The scattering length of the triangular potential in the s wave, bounded by its Born series

In the continuum in three dimensions, H = −∇² + g v(r) (ħ = 1, mass ½), with v(r) = 1 − r for r < 1 and v = 0 beyond. At zero energy and ℓ = 0 the radial function R approaches 1 − a/r. How tightly do N Born terms confine a at g = −4.7 and g = 12, and what changes with ℓ = 1?

Bounds are rounded outwards (lower ones down, upper ones up), as is the limit on the eigenvalues x, but coefficients in formulas go to the nearest. Percentages, except shares of μ, come from the printed numbers.

Expand R = Σ(−g)ⁿfₙ from the free solution f₀ = 1. Later orders are bounded and solve −fₙ₊₁″ − 2fₙ₊₁′/r = v fₙ with fₙ₊₁′(1) = −fₙ₊₁(1). Then a = m₀g − m₁g² + m₂g³ − …, with mₙ = fₙ₊₁(1).

v f₀ = 1 − r
f₁ = 1/6 − r²/6 + r³/12
m₀ = 1/12 ≈ 0.08333333
v f₁ = 1/6 − r/6 − r²/6 + r³/4 − r⁴/12
f₂ = 1/45 − r²/36 + r³/72 + r⁴/120 − r⁵/120 + r⁶/504
m₁ = 13/1260 ≈ 0.01031746
v f₂ = 1/45 − r/45 − r²/36 + r³/24 − r⁴/180 − r⁵/60 + 13r⁶/1260 − r⁷/504
f₃ = 37/12960 − r²/270 + r³/540 + r⁴/720 − r⁵/720 + r⁶/7560 + r⁷/3360 − 13r⁸/90720 + r⁹/45360
m₂ = 17/12960 ≈ 0.001311728
v f₃ = 37/12960 − 37r/12960 − r²/270 + r³/180 − r⁴/2160 − r⁵/360 + 23r⁶/15120 + r⁷/6048 − r⁸/2268 + r⁹/6048 − r¹⁰/45360
f₄ = 3119/8553600 − 37r²/77760 + 37r³/155520 + r⁴/5400 − r⁵/5400 + r⁶/90720 + r⁷/20160 − 23r⁸/1088640 − r⁹/544320 + r¹⁰/249480 − r¹¹/798336 + r¹²/7076160
m₃ = 9301/55598400 ≈ 0.0001672890
m₄ = 30671/1437004800

These are moments of a positive measure μ on the eigenvalues x of the Birman–Schwinger kernel K = √v (−∇²)⁻¹ √v, and a = ∫ g dμ/(1 + gx). Here Tr K = 1/6 ≈ 0.16667, which exceeds each x, so 0 < x < 1/6. For g > −6, Jensen's inequality for dμ shows that (g/12)/(1 + 13g/105) is below a for repulsion and above it for attraction. For x dμ it gives a ≤ g/12 − (13g²/1260)/(1 + 119g/936). For (1 − 6x)dμ, whose mean is (m₁ − 6m₂)/(m₀ − 6m₁) = 37/324, it gives a ≥ (81g/1190)/(1 + 37g/324) + (109g/7140)/(1 + g/6). With m₀m₂ − m₁² = 109/38102400, m₀m₃ − m₁m₂ = 1901/4670265600 and m₁m₃ − m₂² = 347/64665216000, the two-point Gauss rule sharpens the first formula to (g/12 + 0.00153982g²)/(1 + 13307g/93522 + 2429g²/1294920). Decimals are shown rounded, while these formulas, the Born sums and the bounds use unrounded ones. The tables use such rules for N moments, fixing nodes at the ends of the range as needed (Radau, Lobatto), and gaps are relative to a as found by direct integration.

At g = −4.7 the sector has no bound state, since 4.7 < 6:
N | Born sum | lower | upper | gap
1 | −0.3917 | −1.808 | −0.391 | 148%
2 | −0.6196 | −1.444 | −0.936 | 53%
3 | −0.7558 | −1.022 | −0.9579 | 6.7%
4 | −0.8374 | −0.9651 | −0.959661 | 0.57%
5 | −0.8863 | −0.959747 | −0.95968025 | 0.0070%
Direct integration (uncertified) gives −0.95968073, so the four-term sum misses by 13% and the Gauss rule by 0.0021%.

At g = 12 the series diverges, its radius being below m₀/m₁ ≈ 8.077:
N | Born sum | lower | upper | gap
1 | 1.000 | 0.333 | 1.000 | 163%
2 | −0.4857 | 0.4022 | 0.505 | 25%
3 | 1.781 | 0.4056 | 0.4118 | 1.5%
4 | −1.688 | 0.410313 | 0.41119 | 0.21%
5 | 3.623 | 0.410324 | 0.4103443 | 0.0049%
Direct integration (uncertified) gives 0.4103425, so the upper bound has 97% of the slack at N = 4.

With ℓ = 1, R approaches r − a/r², R/r = Σ(−g)ⁿfₙ, f₀ = 1 and −fₙ₊₁″ − 4fₙ₊₁′/r = v fₙ with fₙ₊₁′(1) = −3fₙ₊₁(1):
v f₀ = 1 − r
f₁ = 1/18 − r²/10 + r³/18
m₀ = 1/90 ≈ 0.01111111
v f₁ = 1/18 − r/18 − r²/10 + 7r³/45 − r⁴/18
f₂ = 11/5400 − r²/180 + r³/324 + r⁴/280 − 7r⁵/1800 + r⁶/972
m₁ = 19/68040 ≈ 0.0002792475
v f₂ = 11/5400 − 11r/5400 − r²/180 + 7r³/810 + 11r⁴/22680 − 47r⁵/6300 + 239r⁶/48600 − r⁷/972
f₃ = 33347/514382400 − 11r²/54000 + 11r³/97200 + r⁴/5040 − 7r⁵/32400 − 11r⁶/1224720 + 47r⁷/441000 − 239r⁸/4276800 + r⁹/104976
m₂ = 2659/336798000 ≈ 7.894940×10⁻⁶
m₃ = 2263/9851341500
Now Tr K = 1/18 ≈ 0.055556 and Tr K² = 2/2025 ≈ 0.00098765, so 0 < x < 1/31. For g > −31, 0.00435027g/(1 + 11621g/826650) + 0.00676084g/(1 + g/31) ≤ a ≤ g/90 − (19g²/68040)/(1 + 2659g/94050). At g = −4.7 that is −0.0593474 ≤ a ≤ −0.0593360, around the integrated −0.059340503, a gap of 0.019% instead of 6.7%. The Gauss rule (g/90 + 0.000117353g²)/(1 + 0.0356941g + 0.000186529g²) gives a ≤ −0.059340463. Numerically, the largest x is 1/33.97 instead of 1/7.837, and its share of μ 81% instead of 97%.